A lower bound from overlapping impurity models for a truncated tetrahedron in the Hubbard model

The 12 sites have one orbital each, and the 18 bonds are 1–2–…–12, 1–3, 1–10, 2–7, 4–12, 5–12, 6–8 and 9–11. The Hamiltonian is H = −t Σ hᵢⱼ + U Σ nᵢ↑nᵢ↓, where hᵢⱼ = Σσ (c†ᵢσ cⱼσ + h.c.) hops along a bond. Here t = −1 and U = 6, so energies are in units of |t|.

We bound E₀, the lowest energy of this finite lattice model with eight electrons, by writing H as small impurity models plus free electrons.

Bounds are rounded outwards (lower ones down, upper ones up). Gaps and their percentages come from the printed numbers.

The one-electron levels are −2 (three times), −1 (three times), 0 (twice), 2 (three times) and 3, so eight free electrons leave an open shell, with two in the three orbitals at −1. The best determinant found, which breaks spin symmetry with |n↑ − n↓| up to 0.63, gives −9.421 and a Lanczos vector of spin 0 over 245,025 determinants gives E₀ ≤ −10.341. The difference, 0.920, serves as the correlation energy.

Let P be the spin-summed density matrix of free electrons at a temperature τ. For τ = 2, the best of seven tried for single sites, the chemical potential is −1.65 and the occupations, each rounded from its full value, are 1.09 (×3), 0.84 (×3), 0.61 (×2), 0.28 (×3) and 0.18. In P, site i is tied to just one other orbital, its bath fᵢ ∝ Σ Pᵢⱼcⱼ over j ≠ i. Since 6n↑n↓ = 3(n − 1)² + 3(n − 1), we take from H, for each site, the two-orbital piece 3(nᵢ − 1)² − vΣσ(c†ᵢσfᵢσ + h.c.) + a(nᵢ − 1) + b(Σσ f†ᵢσfᵢσ − 1), with fᵢ normalized. What remains has no interaction, and the lowest energies of all the parts add up to a lower bound, although the fᵢ overlap. A piece's lowest energy is taken over all electron numbers. Below, fᵢ is row i of 100P, rounded and without its smallest entries, for the first of the equivalent sites; v, a and b are tuned; and the slack is the piece's mean in the symmetry-averaged trial state less its bound.

sites | fᵢ ∝ | v | a | b | energy ≥ | slack
1, 2, 3, 4, 5, 6, 7, 8, 9, 10, 11, 12 | −20c₁₀ − 18c₂ − 18c₃ + 2c₄ + 2c₇ + 2c₉ + 2c₁₁ | 0.76 | 2.92 | 0.42 | −0.9701 | 0.109

The 12 pieces add up to at least −11.6412. H's one-body matrix less theirs has eigenvalues e = −3.6592 (three times), −3.2755 (three times), −3.2607 (three times), −3.2138 (twice) and −3.0662, and the remainder is Σ e(n − 1) over those orbitals, plus (U/2)(8 − 12) = −12. With 8 electrons Σ e(n − 1) is at least 11.573, so E₀ ≥ −12 + 11.573 − 11.6412 = −12.0682. The 12 pieces' slacks add up to 1.308, which is 76% of the 1.7272 between this and the upper bound.

With P unrounded, τ sets how far the baths reach. A piece can also be a bond with its baths (orthogonalized to it and each other), any one-body terms and tuned shares of U. Each bound is found and verified in about 0.04 s for sites and 0.2 s for bonds, and gaps are shares of the correlation energy.

τ | neighbours' share of Σ Pᵢⱼ², i ≠ j | E₀ ≥ from 12 sites | gap | E₀ ≥ from 18 bonds | gap
0.1 | 74% | −12.838 | 271% | −11.899 | 169%
0.2 | 75% | −12.810 | 268% | −11.902 | 170%
0.3 | 78% | −12.745 | 261% | −11.907 | 170%
0.5 | 85% | −12.587 | 244% | −11.885 | 168%
0.7 | 91% | −12.424 | 226% | −11.845 | 163%
1 | 95% | −12.233 | 206% | −11.768 | 155%
2 | 99% | −12.058 | 187% | −11.621 | 139%

At τ = 2, the 28 connected triples with their baths (up to six orbitals, 7.5 s) give E₀ ≥ −11.276, a gap of 102%. Without baths, the bounds and gaps are −14.001 (398%) for sites, −13.079 (298%) for bonds, −13.041 (293%) for triples and −11.929 (173%) for connected sets of four. At best, −11.276 ≤ E₀ ≤ −10.341. At other U, the best of those temperatures give:

U | best determinant | E₀ ≤ | τ | E₀ ≥ from sites | gap | τ | E₀ ≥ from bonds | gap
0.5 | −13.3783 | −13.4145 | 2 | −13.7483 | 922% | 0.1 | −13.5701 | 430%
1 | −12.764 | −12.902 | 2 | −13.497 | 431% | 0.1 | −13.217 | 228%
2 | −11.574 | −12.070 | 2 | −12.998 | 187% | 0.1 | −12.681 | 123%
4 | −9.909 | −10.972 | 2 | −12.369 | 131% | 2 | −12.095 | 106%
8 | −9.164 | −9.962 | 2 | −11.877 | 240% | 2 | −11.295 | 167%